Entropy of a three-state model with anisotropic exclusions on the square lattice

Each site of the infinite square lattice is in one of the states a, b, c. Neighbours along x may not form the pairs bb, bc or cc, and neighbours along y may not form the pairs bc or cc, in either order. All allowed configurations have weight 1. Bound κ = lim Z^(1/N), where Z sums these weights on a rectangle of N sites with free boundaries. The entropy per site is ln κ.

Bounds are rounded outwards (lower ones down, upper ones up). Gaps and percentages come from the printed numbers.

Let λₙ and μₙ be the growth factors of Z per row on an open strip and on a cylinder, with rows of n sites along y. Building Z column by column instead uses a matrix S that is symmetric, because the weights are mirror symmetric. Rayleigh's principle for S, with half of a strip as trial vector, gives κ^(n−m) ≥ λₙ/λₘ for odd m < n, and tr Sⁿ gives κⁿ ≤ μₙ for even n (Calkin–Wilf).

Each growth factor is the top eigenvalue of a transfer matrix T. Rows equivalent under spatial symmetry form one class, as do those joined by a slash, which continue alike. Entry (i, j) sums the weights of all rows of class j that can follow one of class i. Rows that are forbidden, or that nothing can follow, are left out.

Strip of 1, on a, b, c: T = [1 1 1; 1 0 0; 1 0 0], so λ₁ = 2.
Strip of 2, on aa, ab/ac, bb: T = [1 4 1; 1 2 0; 1 0 0] has the characteristic factor x³ − 3x² − 3x + 2, so λ₂ ≈ 3.6691. Closing it changes nothing, so μ₂ = λ₂.
Strip of 3, on aaa, aab/aac, aba/aca, abb, bab/bac/cac, bbb: T = [1 4 2 2 4 1; 1 2 2 1 0 0; 1 4 0 0 4 0; 1 2 0 0 0 0; 1 0 2 0 0 0; 1 0 0 0 0 0] maps (54, 30, 37, 17, 19, 8) to (366, 205, 250, 114, 128, 54), so 114/17 ≤ λ₃ ≤ 205/30. Numerically, λ₃ ≈ 6.7815.
Cylinder of 3, on aaa, aab/aac, abb, bbb: T = [1 6 3 1; 1 4 1 0; 1 2 0 0; 1 0 0 0] has the characteristic factor x⁴ − 5x³ − 8x² + 6x + 2, so μ₃ ≈ 6.1358.
Strip of 4, on aaaa, aaab/aaac, aaba/aaca, aabb, abab/abac/acab/acac, abba, abbb, baab/baac/caac, babb/bbac, bbbb: T = [1 4 4 2 8 1 2 4 4 1; 1 2 4 1 4 1 1 0 0 0; 1 4 2 1 4 0 0 4 2 0; 1 2 2 1 0 0 0 0 0 0; 1 2 2 0 4 0 0 0 0 0; 1 4 0 0 0 0 0 4 0 0; 1 2 0 0 0 0 0 0 0 0; 1 0 4 0 0 1 0 0 0 0; 1 0 2 0 0 0 0 0 0 0; 1 0 0 0 0 0 0 0 0 0] maps (250, 144, 163, 75, 101, 91, 43, 79, 46, 20) to (3133, 1803, 2039, 939, 1268, 1142, 538, 993, 576, 250), so 250/20 ≤ λ₄ ≤ 993/79. Numerically, λ₄ ≈ 12.530.
Cylinder of 4, on aaaa, aaab/aaac, aabb, abab/abac/acac, abbb, bbbb: T = [1 8 4 8 4 1; 1 6 2 4 1 0; 1 4 1 0 0 0; 1 4 0 4 0 0; 1 2 0 0 0 0; 1 0 0 0 0 0] maps (36, 23, 12, 16, 7, 3) to (427, 269, 140, 192, 82, 36), so 140/12 ≤ μ₄ ≤ 36/3. Numerically, μ₄ ≈ 11.796.
Cylinder of 6, on aaaaaa, aaaaab/aaaaac, aaaabb, aaabab/aaabac/aaacac, aaabbb, aabaab/aabaac/aacaac, aababb/aabbac, aabbbb, ababab/ababac/abacac/acacac, ababbb/abbbac, abbabb, abbbbb, bbbbbb: T = [1 12 6 24 6 12 24 6 16 12 3 6 1; 1 10 4 16 3 8 12 2 8 4 1 1 0; 1 8 3 8 2 4 4 1 0 0 0 0 0; 1 8 2 12 1 4 4 0 8 2 0 0 0; 1 6 2 4 1 0 0 0 0 0 0 0 0; 1 8 2 8 0 8 8 0 0 0 1 0 0; 1 6 1 4 0 4 2 0 0 0 0 0 0; 1 4 1 0 0 0 0 0 0 0 0 0 0; 1 6 0 12 0 0 0 0 8 0 0 0 0; 1 4 0 4 0 0 0 0 0 0 0 0 0; 1 4 0 0 0 4 0 0 0 0 0 0 0; 1 2 0 0 0 0 0 0 0 0 0 0 0; 1 0 0 0 0 0 0 0 0 0 0 0 0] maps (280, 177, 94, 121, 52, 106, 62, 27, 88, 37, 35, 16, 7) to (11166, 7067, 3749, 4838, 2066, 4231, 2468, 1082, 3498, 1472, 1412, 634, 280), so 634/16 ≤ μ₆ ≤ 1412/35. Numerically, μ₆ ≈ 39.907.

Each eigenvalue lies between a Rayleigh quotient and the largest ratio (Tv)ᵢ/vᵢ of a positive vector (Collatz–Wielandt), and what follows uses those enclosures unrounded, or the exact values. The table takes the best m, and gives the least gap so far in ln κ over the entropy, Δ ≈ 0.614 per site.
n | m | κ ≥ | κ ≤ | gap/Δ | time
2 | 1 | 1.8345 | 1.9155 | 7.0% | <0.01 s
3 | 1 | 1.8414 | – | 6.4% | <0.01 s
4 | 3 | 1.8476 | 1.8533 | 0.50% | <0.01 s
5 | 3 | 1.8477 | – | 0.49% | <0.01 s
6 | 5 | 1.84776 | 1.84860 | 0.074% | <0.01 s
7 | 5 | 1.84776 | – | 0.074% | <0.01 s
8 | 7 | 1.84776 | 1.84792 | 0.014% | 0.04 s
9 | 7 | 1.84776 | – | 0.014% | 0.04 s
10 | 9 | 1.847760 | 1.847793 | 0.0029% | 0.9 s
11 | 9 | 1.847760 | – | 0.0029% | 1 s
12 | 11 | 1.8477607 | 1.8477678 | 0.00063% | 12 s

Parity matters here: λ₃/λ₂ = 1.84829 exceeds κ and μ₃^(1/3) = 1.831 is below κ. Strips and cylinders with rows along x give 1.84773 ≤ κ ≤ 1.84859 up to n = 8.

Altogether 0.6139744 ≤ ln κ ≤ 0.6139784. Averaging each interaction independently, like Pauling, gives κ ≈ 3 × 2/3 × 5/9 = 1.1111, whose logarithm lies 83% of Δ below the lower bound.